Two-sided bounds on the π ionization energies of 2-fluoropyrrole

2-Fluoropyrrole, C₄H₄FN, is the planar ring NH–C(F)–CH–CH–CH, numbered 1 to 5 in that order, with F6 on C2. The ring atoms lie on a circle in the yz plane, with z pointing from its centre to N1 and numbers increasing from +z towards +y, and outside bonds are radial. It has N1–C2 = 1.36, C2–C3 = 1.38, C3–C4 = 1.43, C4–C5 = 1.38, C5–N1 = 1.38, C2–F6 = 1.33, N–H = 1.01 and C–H = 1.09 Å. Ĥ is the Coulomb Hamiltonian of 8 π electrons (36 more are frozen) in 6 orbitals: π₁² π₂² π₃² π₄² of Hartree–Fock (RHF) in cc-pVDZ, and the 2 virtual π combinations closest to the STO-3G space. Its rounded integrals define a finite-basis problem, not the continuum one. Energies are in eV, with totals counted from E(RHF) = −307.675 Eh. The Fock levels are π₁ −19.29 (81% on F6), π₂ −15.51 (48% on N1), π₃ −9.75, π₄ −8.09 (37% on C5), π₅ 7.65 (32% on C2) and π₆ 9.76 (36% on C4). Percentages are uncertified weights of orbitals on atoms and, below, of vectors in excitations i → a of the RHF determinant (only the largest are listed).

ψ is the lowest of 105 ¹A′ states (in Cs). Bound the vertical ionization energies I₁ ≤ I₂ ≤ …, counted within each symmetry, to ²A″ states of C₄H₄FN⁺ in the same orbitals, with trial spaces of up to n + 1 holes and n particles (1h, 2h1p, …) and sharp floors under higher levels. Bounds are rounded outwards. Widths are taken from the printed bounds; other table entries, intermediate steps and diagnostics use unrounded values.

As exceptions, the intervals for I + ε and comparisons between bounds come from the printed numbers. In the tables, the Ritz value θ₁ is an upper bound, and so is rounded up.

A converged Temple bound fixes ψ's energy at −1.2731. Counted from there, Ritz values θ_j are upper bounds on I_j. Let W be the Gram matrix of their residuals, with W₁₁ = σ₁². Let β_m be level m + 1, rounded down after an untimed diagonalization and proved by a Cholesky factorization, so that I_(m+1) ≥ β_m. If θ_m < β_m, the eigenvalues of the m×m matrix θ_j δ_jk − W_jk/√((β_m − θ_j)(β_m − θ_k)) are lower bounds on I₁ to I_m (Lehmann; Temple for m = 1).

²A″ has 210 states, beginning with 92% π₄ hole, 90% π₃ hole, 57% π₂ hole and 55% π₄² → π₅, and β₁ = 9.30, β₂ = 13.42 and β₃ = 16.06. The bare π₄ hole has θ = 8.092 + 1.273, and 32% of its variance is from 2h1p terms; its largest part is 14% π₃² π₄ → π₆². At 3h2p, θ₁ = 8.175, θ₂ = 9.368, W₁₁ = 1.512, W₂₂ = 2.147 and |W₁₂| = 0.1014. Temple gives I₁ ≥ 8.175 − 1.512/(9.30 − 8.175) ≈ 6.83. For m = 2 the diagonal is 8.175 − 1.512/5.245 = 7.89 and 9.368 − 2.147/4.052 = 8.84, and the coupling 0.1014/√(5.245×4.052) = 0.0220, so I₁ ≥ 7.88 and I₂ ≥ 8.83.
space | size | ms | θ₁ | σ₁ | I₁ ≥ (m = 1) | I₁ ≥ (m = 2) | I₁ ≥ (m = 3) | I₂ without β₁ | I₃ without β₂
1h | 4 | 1 | 9.37 | 4.90 | – | −2.13 | – | [3.45, 11.02] | ≤ 16.79
2h1p | 36 | 1 | 8.85 | 4.20 | −29.79 | 3.43 | 1.15 | [6.37, 10.26] | [6.75, 14.57]
3h2p | 120 | 2 | 8.18 | 1.23 | 6.83 | 7.88 | 7.98 | [9.02, 9.37] | [12.16, 13.53]
4h3p | 190 | 4 | 8.140 | 0.553 | 7.875 | 8.080 | 8.100 | [9.227, 9.323] | [13.10, 13.45]
At 2h1p, m = 2 is 7.1 times as tight as Temple.

The best bounds, including those from β, compare with Koopmans' theorem (ε is the Fock level, as rounded) as follows, for the distinct tabulated levels enclosed to within 2 eV:
state | largest part | I | width/I | Koopmans' −ε | I + ε
1 ²A″ | 92% π₄ hole | [8.100, 8.140] | 0.49% | 8.09 | [0.010, 0.050]
2 ²A″ | 90% π₃ hole | [9.30, 9.323] | 0.25% | 9.75 | [−0.450, −0.427]
3 ²A″ | 57% π₂ hole | [13.42, 13.45] | 0.22% | 15.51 | [−2.09, −2.06]